Free energy of the repulsive lattice gas on the square lattice

The infinite square lattice has a site at each integer (x,y). Bonds join sites that differ by (1,0) or (0,1). Each site holds n = 0 or 1 particles. The Boltzmann weight has a factor (1/8)^(nᵢnⱼ) for each bond and 3^nᵢ for each site. Bound κ = lim Z^(1/N), where Z sums these weights on a rectangle of N sites with free boundaries. The free energy per site is −kT ln κ.

Bounds are rounded outwards (lower ones down, upper ones up). Gaps and percentages come from the printed numbers.

Let λₙ and μₙ be the growth factors of Z per row on an open strip and on a cylinder, with rows of n sites. Building Z column by column instead uses a matrix S that is symmetric, because the weights are mirror symmetric. Rayleigh's principle for S, with half of a strip as trial vector, gives κ^(n−m) ≥ λₙ/λₘ for odd m < n, and tr Sⁿ gives κⁿ ≤ μₙ for even n (Calkin–Wilf).

Each growth factor is the top eigenvalue of a transfer matrix T. Rows equivalent under spatial symmetry form one class. Entry (i, j) sums the weights of all rows of class j that can follow one of class i.

Strip of 1, on 0, 1: 8T = [8 24; 8 3], so λ₁ = (11 + √793)/16 ≈ 2.4475.
Strip of 2, on 00, 01, 11: 512T = [512 3072 576; 512 1728 72; 512 384 9] maps (24, 15, 7) to (62400, 38712, 18111), so 38712/15 ≤ 512λ₂ ≤ 62400/24. Numerically, λ₂ ≈ 5.0519.
Cylinder of 2, joined both ways round, on 00, 01, 11: 4096T = [4096 24576 576; 4096 13824 72; 4096 3072 9] maps (20, 13, 6) to (404864, 262064, 121910), so 262064/13 ≤ 4096μ₂ ≤ 121910/6. Numerically, μ₂ ≈ 4.9275.
Strip of 3, on 000, 001, 010, 011, 101, 111: 32768T = [32768 196608 98304 73728 294912 13824; 32768 110592 98304 41472 36864 1728; 32768 196608 12288 9216 294912 1728; 32768 110592 12288 5184 36864 216; 32768 24576 98304 9216 4608 216; 32768 24576 12288 1152 4608 27], so λ₃ ≈ 10.659.

Each eigenvalue lies between a Rayleigh quotient and the largest ratio (Tv)ᵢ/vᵢ of a positive vector (Collatz–Wielandt), and what follows uses those enclosures unrounded, or the exact values. The table skips some odd n, takes the best m, and gives the least gap so far in ln κ over the estimated entropy, Δ ≈ 0.46 per site.
n | m | κ ≥ | κ ≤ | gap/Δ | time
2 | 1 | 2.0641 | 2.2199 | 16% | <0.01 s
3 | 1 | 2.0868 | – | 13% | <0.01 s
4 | 3 | 2.1038 | 2.1213 | 1.8% | <0.01 s
5 | 3 | 2.1042 | – | 1.8% | <0.01 s
6 | 5 | 2.1045 | 2.1088 | 0.44% | <0.01 s
8 | 7 | 2.1045 | 2.1059 | 0.14% | <0.01 s
10 | 9 | 2.10460 | 2.10501 | 0.042% | <0.01 s
12 | 11 | 2.10460 | 2.10475 | 0.015% | 0.03 s
14 | 13 | 2.104600 | 2.104654 | 0.0056% | 0.1 s
16 | 15 | 2.104600 | 2.104621 | 0.0022% | 0.9 s

Parity matters here: λ₃/λ₂ = 2.1098 exceeds κ and μ₃^(1/3) = 2.056 is below κ.

Altogether 0.7441254 ≤ ln κ ≤ 0.7441355. Averaging each interaction independently, like Pauling, gives κ ≈ 4 × (65/128)² = 1.0315, whose logarithm lies 155% of Δ below the lower bound.